Exactly solvable pieces for the spin-1/2 Heisenberg model on the columnar dimer square lattice, J = (−1/2, 3/4, 1)

Spins 1/2 sit on the infinite columnar dimer square lattice. Its 2D cell has two sites (A1, A2), and A2(−1,0) is A2 shifted by (−1,0) cells. Each cell's four bonds form three symmetry classes:
class 1, J₁ = −1/2: A1–A2 (making dimers)
class 2, J₂ = 3/4: A1–A2(−1,0) (making dimers)
class 3, J₃ = 1: A1–A1(0,1), A2–A2(0,1) (making chains)
H = Σ J Sᵢ·Sⱼ counts each bond once, with ħ = 1. Bound the ground-state energy per site, e.

Decimal bounds are rounded outwards (lower ones down, upper ones up). Gaps and percentages come from the printed numbers.

Let cₖ be the mean of ⟨S·S⟩ over class k. The classes have 1/2, 1/2 and 1 bonds per site, so e = −(1/4)c₁ + (3/8)c₂ + c₃. An operator inequality on a small piece, averaged over its symmetry copies, constrains c₁, c₂ and c₃ in any state. Minimizing e under such constraints gives a lower bound. A piece's sites are numbered as listed, and a sum of spins shares its letter with its quantum number.

Single bonds allow −3/4 ≤ c₁, c₂, c₃ ≤ 1/4, so e ≥ −35/32, with the optimum c = (1/4, −3/4, −3/4).

Stars.
(a) On the two-arm star {A1, A1(0,1), A1(0,−1)}, K = S₂+S₃ and T = S₁+K give S₁·K = (1/2)T(T+1) − (1/2)K(K+1) − 3/8, with minimum −1 at (K, T) = (1, 1/2) (next 0 at (0, 1/2), then 1/2 at (1, 3/2)). Its two bonds of class 3 give 2c₃ ≥ −1, which the last optimum's −3/2 violates.
(b) On the three-arm star {A1, A1(0,1), A1(0,−1), A2(−1,0)}, K = S₂+S₃+S₄ and T = S₁+K give S₁·K = (1/2)T(T+1) − (1/2)K(K+1) − 3/8, with minimum −5/4 at (K, T) = (3/2, 1) (next −3/4 at (1/2, 0), then 1/4 at (1/2, 1)). Its bonds 1–4 (class 2) and 1–2, 1–3 (class 3) give c₂ + 2c₃ ≥ −5/4, which the last optimum's −9/4 violates.
By c₁ ≤ 1/4, (a) and (b), e = (1/4)(−c₁) + (1/8)(2c₃) + (3/8)(c₂ + 2c₃) ≥ −1/16 − 1/8 − 15/32 = −21/32, now at c = (1/4, −1/4, −1/2).

Complete multipartite pieces.
(c) On the square {A1, A2(−1,1), A1(0,1), A2(−1,0)} (opposite corners first), K = S₁+S₂, L = S₃+S₄ and T = K+L give K·L = (1/2)T(T+1) − (1/2)L(L+1) − (1/2)K(K+1), with minimum −2 at (K, L, T) = (1, 1, 0) (next −1 at (1, 1, 1)). Its bonds 1–4, 2–3 (class 2) and 1–3, 2–4 (class 3) give 2c₂ + 2c₃ ≥ −2, which the last optimum's −3/2 satisfies.
They gain nothing, as c = (1/4, −1/4, −1/2) still satisfies both inequalities kept for these pieces. The other is 2c₁ + 2c₃ ≥ −2, from equal weights on the square {A1, A2(0,1), A2, A1(0,1)} (opposite corners first).

Trial states give upper bounds.
Put the whole cell up, reversing with each step along the first or second axis. Then 0 of 1, 1 of 1 and 2 of 2 bonds are antiparallel, so c = (1/4, −1/4, −1/4) and e ≤ −13/32 = −0.40625.
On each antiparallel bond, with i up and j down, now apply exp(−2iθ SˣᵢSʸⱼ), and write s = sin θ, u = cos θ. These gates commute, and a partner of spin S shortens a site's mean spin by u^(2S). Summing 2S over a site's partners gives m = 3. With g = uᵐ⁻¹, a gated bond's ⟨S·S⟩ is multiplied by gᵢgⱼ + s(gᵢ + gⱼ), and any other's by u^(2S) for each partner that its ends don't share:
  c₁ = (1/4)u⁶
  c₂ = −(1/4)u⁴ − (1/2)su²
  c₃ = −(1/4)u⁴ − (1/2)su²
At s = 0.31, c ≈ (0.18463, −0.34436, −0.34436) and e ≤ −0.5196.
Or isolate the bonds {A1, A1(0,1)} and {A2, A2(0,1)}, repeated by (1,0) and (0,2). Rotation-averaged ground states make all other bonds vanish. So e ≤ (−2 × 3/4)/4 = −3/8 = −0.375.

Each row keeps the pieces above it, except in the last column. Gaps run from the exact fractions above to the −0.5196 of the gated state, relative to its magnitude.
pieces added | inequalities kept for these pieces (the strongest for each left side) | e ≥ | gap | e ≥ from these and single bonds
single bonds | 6 | −1.0938 | 110% | −1.0938
stars | 8 | −0.6563 | 26% | −0.6563
complete multipartite pieces | 2 | −0.6563 | 26% | −0.9063
The last column also rests on:
  for complete multipartite pieces, e = (1/4)(−c₁) + (5/8)c₃ + (3/16)(2c₂ + 2c₃) ≥ −1/16 − 15/32 − 3/8 = −29/32
Of the inequalities kept in all rows together, six aren't printed above, as no bound in the table needs them.

So −0.6563 ≤ e ≤ −0.5196. The gated state leaves slack 0.0654 in c₁ ≤ 1/4, 0.3113 in (a) and 0.2169 in (b). Multiplied by 1/4, 1/8 and 3/8, that is 12%, 28% and 60% of the gap of 0.1367. With e ≤ −0.5196, single bonds and the lettered inequalities force c₁ ≥ −0.297; c₂ ≤ 0.115; −0.500 ≤ c₃ ≤ −0.175.

Varying J₂ alone needs no new inequality. The bound is then a broken line:
J₂ | optimal c | e ≥
0 to 1 | (1/4, −1/4, −1/2) | −9/16 − (1/8)J₂
1 to 2 | (1/4, −3/4, −1/4) | −5/16 − (3/8)J₂